Counting the bound states of the well r e^(−r²)

In the continuum in three dimensions, H = −∇² + V(r) (ħ = 1, mass ½), with V(r) = −80r e^(−r²). For E = 0, −10 and −22, limit the number N(ℓ) of levels below E with angular momentum ℓ, and the total Σ(2ℓ + 1)N(ℓ).

Limits and their constants are rounded outwards to the digits shown (lower ones down, upper ones up), before being turned into whole counts. The tables' limits and the percentages come from the printed numbers.

In t = ln r, N(ℓ) counts the levels of −d²/dt² − q below −λ², where λ = ℓ + ½ and q = r²(E − V). At E = 0, q = 80r³e^(−r²), which peaks at r ≈ 1.2. As q ≤ 32.8 ≤ 6.5², only ℓ ≤ 5 can count (Hardy). Each nodal interval needs its own share of ∫q₊^p dt, where q₊ = max(q, 0) (Bargmann for p = 1, otherwise Glaser–Martin–Grosse–Thirring):
∫q₊ dt = 20√π ≈ 35.449, times 1/2, gives N ≤ 17.73/λ
∫q₊² dt = 800, times 3/16, gives N ≤ 150.0/λ³
∫q₊⁴ dt = 600000, times 945/8192, gives N ≤ 69220/λ⁷
Solvable wells in t, with y ∝ r^b, give both limits. Morse's c + A(2y − y²) has ⌈(√A − √(λ² − c))/|b| − ½⌉ levels. Pöschl and Teller's c + Ay/(1 + y)² has ⌈(√(A + b²/4) − 2√(λ² − c))/b − ½⌉ levels. A negative count means none. Interval arithmetic proves:
(a) Aimed at ℓ = 4, y = (r/1.2)² allows q ≥ −63.57 + 384y/(1 + y)², so N ≥ ⌈9.310 − √(λ² + 63.57)⌉.
(b) Aimed at ℓ = 0, y = (r/1.4)^(3/2) allows q ≥ −3.31 + 27(2y − y²), so N ≥ ⌈2.964 − 2√(λ² + 3.31)/3⌉.
(c) Aimed at ℓ = 4, y = (r/1.2)⁴ allows q ≤ 7.3 + 104y/(1 + y)², so N ≤ ⌈2.099 − √(λ² − 7.3)/2⌉ for λ² > 7.3.
(d) Aimed at ℓ = 0, y = (r/1.2)³ allows q ≤ 0.01 + 132y/(1 + y)², so N ≤ ⌈3.363 − 2√(λ² − 0.01)/3⌉.
The table has the three integral limits that depend on λ, which are to be rounded down, and the lettered ones, which are to be rounded up. Then come the range that all the limits prove, and the true N from a validated node count.
ℓ | p=1 | p=2 | p=4 | (a) | (b) | (c) | (d) | proved | N
0 | 35.5 | 1200 | 8870000 | 1.32 | 1.70 | none | 3.04 | 2–4 | 3
1 | 11.9 | 44.5 | 4060 | 1.19 | 1.39 | none | 2.37 | 2–3 | 2
2 | 7.10 | 9.60 | 114 | 0.95 | 0.90 | none | 1.70 | 1–2 | 2
3 | 5.07 | 3.50 | 10.8 | 0.60 | 0.33 | 0.99 | 1.04 | 1 | 1
4 | 3.94 | 1.65 | 1.86 | 0.15 | −0.28 | 0.30 | 0.37 | 1 | 1
5 | 3.23 | 0.91 | 0.46 | −0.38 | −0.90 | −0.29 | −0.30 | 0 | 0
The total, 35, is bracketed by 2 + 6 + 5 + 7 + 9 = 29 and 4 + 9 + 10 + 7 + 9 = 39. For ℓ ≤ 5, Bargmann alone allows 198, and all the integrals 133. Numerically, as λ rises from ½, N drops at λ ≈ 1.178, 3.106 and 4.905. These have Σλ ≈ 9.189 and Σλ³ ≈ 149.61, which are 52% and 99.7% of their Lieb–Thirring limits, 17.73 and 150.0.

At E = −10, q = 80r³e^(−r²) − 10r², which peaks at r ≈ 1.1 and vanishes at 0.127 and 1.60. As q ≤ 19.75 ≤ 4.5², only ℓ ≤ 3 can count. The integrals are about 16.89004, 235.34 and 64833, so N ≤ 8.446/λ, 44.13/λ³ and 7479/λ⁷.
(a) Aimed at ℓ = 0, y = (r/1.1)² allows q ≥ −2.52 + 21(2y − y²), so N ≥ ⌈1.791 − √(λ² + 2.52)/2⌉.
(b) Aimed at ℓ = 2, y = r⁴ allows q ≤ 0.91 + 80y/(1 + y)², so N ≤ ⌈1.792 − √(λ² − 0.91)/2⌉ for λ² > 0.91.
(c) Aimed at ℓ = 0, y = (r/0.93)⁴ allows q ≤ 0.07 + 96y/(1 + y)², so N ≤ ⌈2.000 − √(λ² − 0.07)/2⌉.
ℓ | p=1 | p=2 | p=4 | (a) | (b) | (c) | proved | N
0 | 16.9 | 354 | 958000 | 0.95 | none | 1.79 | 1–2 | 2
1 | 5.64 | 13.1 | 438 | 0.69 | 1.22 | 1.27 | 1–2 | 1
2 | 3.38 | 2.83 | 12.3 | 0.31 | 0.64 | 0.76 | 1 | 1
3 | 2.42 | 1.03 | 1.17 | −0.14 | 0.11 | 0.26 | 0–1 | 0
The total, 10, is bracketed by 1 + 3 + 5 = 9 and 2 + 6 + 5 + 7 = 20.

At E = −22, q = 80r³e^(−r²) − 22r², which peaks at r ≈ 0.90 and vanishes at 0.301 and 1.22. As q ≤ 8.13 ≤ 3.5², only ℓ ≤ 2 can count. The integrals are about 5.3743, 31.718 and 1494.3, so N ≤ 2.688/λ, 5.948/λ³ and 172.4/λ⁷.
(a) Aimed at ℓ = 0, y = (r/0.93)^(5/2) allows q ≥ −1.1 + 8.5(2y − y²), so N ≥ ⌈0.666 − 2√(λ² + 1.1)/5⌉.
(b) Aimed at ℓ = 2, y = (r/0.9)⁴ allows q ≤ 0.03 + 32.4y/(1 + y)², so N ≤ ⌈1.009 − √(λ² − 0.03)/2⌉.
(c) Aimed at ℓ = 0, y = (r/0.79)⁶ allows q ≤ 52y/(1 + y)², so N ≤ ⌈0.802 − λ/3⌉.
ℓ | p=1 | p=2 | p=4 | (a) | (b) | (c) | proved | N
0 | 5.38 | 47.6 | 22100 | 0.20 | 0.78 | 0.64 | 1 | 1
1 | 1.80 | 1.77 | 10.1 | −0.07 | 0.27 | 0.31 | 0–1 | 1
2 | 1.08 | 0.39 | 0.29 | −0.42 | −0.23 | −0.03 | 0 | 0
The total, 4, is bracketed by 1 and 1 + 3 = 4.